A local average in the repulsive lattice gas on a three-dimensional net with coordination 4 and 6

The infinite net has sites A, B and C in each cell (x,y,z). The bonds are A–B, A–B(0,0,−1), A–C(−1,−1,0), A–C(−1,0,−1), B–C, B–C(0,−1,0), C–C(0,0,1) and their translates, where a bare letter means cell 0. Each site holds n = 0 or 1 particles. The Boltzmann weight has a factor (3/5)^(nᵢnⱼ) for each bond and (1/2)^nᵢ for each site. Bound ⟨nᵢ⟩ on site C, averaged over the lattice's symmetries, in any periodic Gibbs state.

Bounds are rounded outwards (lower ones down, upper ones up), and the gaps between them come from the printed numbers.

Averaging over lattice symmetries keeps a state Gibbs. In a Gibbs state any finite set of free sites has Boltzmann probabilities given its boundary (the Dobrushin–Lanford–Ruelle equations), but the boundary's distribution is unknown. So any quantity's average lies between its least and greatest conditional mean, and terms that average to zero by symmetry may be added to it first. The tables give these conditional means, with one boundary state for each distinct row of means, and in each ⟨X⟩ is the wanted average.

Let site 0 = C be free, with the boundary 1 = A(1,1,0), 2 = A(1,0,1), 3 = B, 4 = B(0,1,0), 5 = C(0,0,1), 6 = C(0,0,−1). Take X = n₀ and Y = (n₅ + n₆)/2. By symmetry ⟨X⟩ = ⟨Y⟩.
boundary | odds 0:1 | X | Y | X − (1/16)(X − Y) | X − (2/13)(X − Y)
000000 | 2:1 | 1/3 | 0 | 0.313 | 0.282
000001 | 10:3 | 3/13 | 1/2 | 0.248 | 0.272
000011 | 50:9 | 9/59 | 1 | 0.206 | 217/767
000100 | 10:3 | 3/13 | 0 | 0.216 | 0.195
000101 | 50:9 | 9/59 | 1/2 | 0.174 | 0.206
000111 | 250:27 | 27/277 | 1 | 0.154 | 0.236
001100 | 50:9 | 9/59 | 0 | 0.143 | 0.129
001101 | 250:27 | 27/277 | 1/2 | 0.123 | 0.159
001111 | 1250:81 | 81/1331 | 1 | 0.120 | 0.205
011100 | 250:27 | 27/277 | 0 | 0.091 | 0.082
011101 | 1250:81 | 81/1331 | 1/2 | 0.088 | 0.128
011111 | 6250:243 | 0.03742 | 1 | 0.098 | 0.186
111100 | 1250:81 | 81/1331 | 0 | 0.05705 | 0.051
111101 | 6250:243 | 0.0374 | 1/2 | 0.066 | 0.109
111111 | 31250:729 | 0.023 | 1 | 0.084 | 0.173
X − (1/16)(X − Y) is least at 111100, so ⟨X⟩ ≥ 0.0570. X − (2/13)(X − Y) is greatest at 000011, so ⟨X⟩ ≤ 217/767.

Using every such identity gives a linear program for the boundary states' probabilities. Each row below adds one set of free sites, which replaces any that it contains. Gaps are relative to |⟨nᵢ⟩|, which is 0.209 at the last row's midpoint.
region added | unknowns | ⟨nᵢ⟩ ≥ | ⟨nᵢ⟩ ≤ | gap | time
each single site | 34 | 0.199 | 0.244 | 22% | 0.01 s
B(0,0,−1), A | 60 | 0.201 | 0.229 | 13% | 0.01 s
C(−1,−1,0), A | 292 | 0.2056 | 0.2132 | 3.6% | 0.05 s
C, C(0,0,1) | 580 | 0.2062 | 0.2108 | 2.2% | 0.1 s
A, B, A(0,0,1) | 680 | 0.2067 | 0.2106 | 1.9% | 0.2 s
C(−1,0,−1), A(0,1,−1), A | 952 | 0.2068 | 0.2105 | 1.8% | 0.4 s
B(0,0,−1), A, B, A(0,0,1) | 1,344 | 0.2071 | 0.2102 | 1.5% | 1 s

In row 3, the range is [0.0325, 0.3246] from one region and its own symmetries alone, [0.1976, 0.2441] with identities between single sites and [0.2056, 0.2135] with those between pairs. Using translations as the only lattice symmetry gives [0.2025, 0.2211]. With the weight (3/5)^(nᵢnⱼ) changed to w^(nᵢnⱼ), row 3 gives [0.1368, 0.1677] at w = 1/4, [0.1639, 0.1826] at w = 2/5, [0.2442, 0.2469] at w = 3/4 and [0.2696, 0.2708] at w = 5/6.